Ground state of a quantum graph with one independent loop and five Dirichlet ends

The wires are BC, EF, EG, EH, GH, FO, FO, GO, HO of length 1; AB, BE, CD, CO of length 3. On each, the Hamiltonian is −d²/dx². At an end marked O, ψ = 0. At the vertices A to H, ψ is continuous and its outgoing slopes add up to zero. Bound the lowest level λ₁.

Bounds are rounded outwards (lower ones down, upper ones up), and the tabulated energies are rounded up. Gaps come from the printed bounds.

The total length is 21, and cutting AB or CD would isolate a part from O, so rearrangement onto an interval with one free end gives λ₁ ≥ π²/1764 ≥ 0.00559.

The torsion function w solves −w″ = 1. Its vertex values, named after the vertices, obey Σ(own − neighbour's)/ℓ = Σℓ/2, summed over a vertex's wires, of lengths ℓ:

2A − 2B = 9
−2A + 10B − 6C − 2E = 21
−6B + 10C − 2D = 21
−2C + 2D = 9
−B + 10E − 3F − 3G − 3H = 9
−2E + 6F = 3
−2E + 6G − 2H = 3
−2E − 2G + 6H = 3

So (A, B, C, D, E, F, G, H) = (1722, 1380, 1320, 1662, 420, 178, 267, 267)/76.

wire | ℓ | w, with x from the first end | maximum | ∫w | ∫w²
AB | 3 | 861/38 − x²/2 | 861/38 at A | 1206/19 | 1348.4
BC | 1 | 345/19 − 11x/38 − x²/2 | 345/19 at B | 17.85 | 318.6
BE | 3 | 345/19 − 103x/38 − x²/2 | 345/19 at B | 37.78 | 515.9
CD | 3 | 330/19 + 3x − x²/2 | 831/38 at D | 1161/19 | 1250.0
EF | 1 | 105/19 − 51x/19 − x²/2 | 105/19 at E | 4.02 | 17.0
EG | 1 | 105/19 − 115x/76 − x²/2 | 105/19 at E | 4.60 | 21.5
EH | 1 | 105/19 − 115x/76 − x²/2 | 105/19 at E | 4.60 | 21.5
GH | 1 | 267/76 + x/2 − x²/2 | 3.638 at x = 1/2 | 3.60 | 12.9
CO | 3 | 330/19 − 163x/38 − x²/2 | 330/19 at C | 28.30 | 342.8
FO | 1 | 89/38 − 35x/19 − x²/2 | 89/38 at F | 1.25 | 2.0
FO | 1 | 89/38 − 35x/19 − x²/2 | 89/38 at F | 1.25 | 2.0
GO | 1 | 267/76 − 229x/76 − x²/2 | 3.513 at G | 1.84 | 4.4
HO | 1 | 267/76 − 229x/76 − x²/2 | 3.513 at H | 1.84 | 4.4

For a positive function, the least value of −w″/w is a lower bound (Barta), so λ₁ ≥ 1/max w ≥ 0.04413. As a trial state, w gives λ₁ ≤ ∫w/∫w² ≈ 231.5/3861, at most 0.05996.

A bound on λ₂ comes from the trace of the Green function. Between vertices it is the inverse R of the conductance matrix, and 76R has the lower triangle

A: 372
B: 144 144
C: 108 108 138
D: 108 108 138 366
E: 24 24 18 18 42
F: 8 8 6 6 14 30
G: 12 12 9 9 21 7 39
H: 12 12 9 9 21 7 20 39

Setting ψ = 0 at all vertices lowers no level, and reduces Σ1/λₙ by T = Σℓ(Rᵤᵤ + Rᵤᵥ + Rᵥᵥ)/3 = (1980 + 390 + 630 + 1926 + 86 + 102 + 102 + 98 + 414 + 30 + 30 + 39 + 39)/228 = 2933/114. It leaves the lowest levels π²/9 and π²/9. So 1/λ₁ ≤ T + 9/π², or λ₁ ≥ 0.03753, and 1/λ₂ ≤ T + 18/π² − 1/0.05996, or λ₂ ≥ 0.0919.

With more digits, the energy of w is 231.513/3861.49 ≈ 0.059954, and its variance is 21/3861.49 − 0.059954² ≈ 0.0018438. Temple's bound is 0.059954 − 0.0018438/(0.0919 − 0.059954), so λ₁ ≥ 0.00223, no better than Barta's 0.04413. Each further step solves −v″ = w and replaces w by v. The table gives its energy and variance, and Temple's bound both with λ₂ ≥ 0.0919 and with λ₂ ≥ 0.202, which an exact count of levels proves.

step | upper | variance | lower, with 0.0919 | with 0.202 | smaller gap/upper | time so far
1 | 0.05996 | 0.0018438 | 0.00223 | 0.04697 | 22% | <1 ms
2 | 0.05717 | 1.7×10⁻⁵ | 0.05668 | 0.05705 | 0.21% | 2 ms
3 | 0.0571254 | 2.83×10⁻⁷ | 0.0571172 | 0.0571234 | 0.0035% | 4 ms
4 | 0.0571246121 | 5.67×10⁻⁹ | 0.057124449 | 0.057124572 | 7.0×10⁻⁵% | 6 ms